Ground state of 9 particles with the Riesz repulsion 1/r² on a sphere under gravity

9 identical classical particles lie on the sphere ρ² + z² = 1, each with the energy U = 2(1 + z) (ρ is the distance from the z axis). Each of the 36 pairs adds v = 1/r², with r the straight-line distance. Enclose the lowest energy E₀ over all configurations.

Bounds are rounded outwards (lower ones down, upper ones up). Gaps come from the printed bounds.

The tangent in r² at r = 1.5 gives v ≥ 0.88888 − 0.19754r² (rounded outwards). All points lie in a ball of squared radius 1, so Σ_pairs r² ≤ 81, while U ≥ 0, and E₀ ≥ 15.9.

The best of 600 numerical descents (point group C3v), with its particles grouped by place on the meridian, and with distances and energies from the unrounded positions:
particles | ρ | z | azimuths φ (°) | nearest r | ΣU | Σv within
3 | 0.937 | 0.348 | 0 120 240 | 1.123 | 8.088 | 1.138
3 | 0.97 | −0.245 | 60 180 300 | 1.018 | 4.533 | 1.064
3 | 0.586 | −0.81 | 0 120 240 | 1.015 | 1.139 | 2.910
Pairs between rows add 5.510 (1 with 2), 3.975 (1 with 3), 6.889 (2 with 3). The total, verified and rounded up, gives E₀ ≤ 35.246.

Let K(x, x′) = Σ_m K_m(s, s′) cos m(φ − φ′), s being the place on the meridian. If each K_m is a positive semidefinite form in a few functions of s, then Σ_ij K, with i = j included, is a sum of squares. Subtracting it and sharing the one-body terms among the pairs gives E₀ ≥ 36 min [v − 2K(x, x′) + W(x) + W(x′)] with W = [U − K(x, x)]/8. With functions adapted to the trial configuration above, a semidefinite program picks K at sampled positions, and the minimum is then bounded rigorously on small cells that cover all positions. Its dual, the relaxed optimum, is a pair distribution that no configuration need have. The table gives its (uncertified) particle count and mean z in zones cut midway between the rows above, omitting zones with under 0.01 and merging neighbours whose means nearly coincide. Gaps are relative to 9a|v′(a)| = 17.3, with a = 1.02 the median nearest distance.
functions for m = 0, 1, … | relaxed optimum | lower bound | gap | seconds
4 1 | 0.06 at 0.5, 8.72 at −0.39, 0.22 at −0.73 | 29.84 | 31% | 4.3
5 2 1 1 | 2.05 at 0.51, 6.95 at −0.57 | 33.07 | 13% | 5.5
6 4 3 2 1 | 3.62 at 0.29, 2.16 at −0.33, 3.22 at −0.77 | 35.102 | 0.83% | 6.4
8 6 5 4 3 2 1 | 2.97 at 0.4, 3.35 at −0.33, 2.68 at −0.79 | 35.195 | 0.29% | 6.0
11 9 8 6 5 4 4 3 2 1 | 3.22 at 0.35, 3.22 at −0.34, 2.56 at −0.81 | 35.215 | 0.18% | 6.1

Of the best kernel's gap of 0.031 (with shares from unrounded values), 34% is the trial's Σ_ij K, led by m = 3 (25%) and m = 0 (7%). Passing from sampled positions to whole cells loses 23%, and the rest is pairs above the minimum.

The number n of particles with z > cos(11π/16) ≈ −0.556 is 6 in the trial and 6.40 in the best kernel's relaxed optimum. Adding up the table's zones by their means would give 6.44, but the cut runs through a zone. Once n is fixed, pairs with two, one or no particles there can have separate minima. For n = 6 a new kernel gives 15 × 0.978312 + 18 × 0.978232 + 3 × 0.978251 ≥ 35.217. One more kernel is made for n = 0 to 5 together and one for n = 7 to 9 together (19 s in all), and each n takes the best bound from any kernel, the earlier ones included:
n | E, at least
0 | 35.240
1 | 35.236
2 | 35.233
3 | 35.228
4 | 35.223
5 | 35.218
6 | 35.217
7 | 35.219
8 | 35.227
9 | 35.229
No value of n is ruled out. In all, 35.217 ≤ E₀ ≤ 35.246, a gap of 0.17% against the tangent's 112%.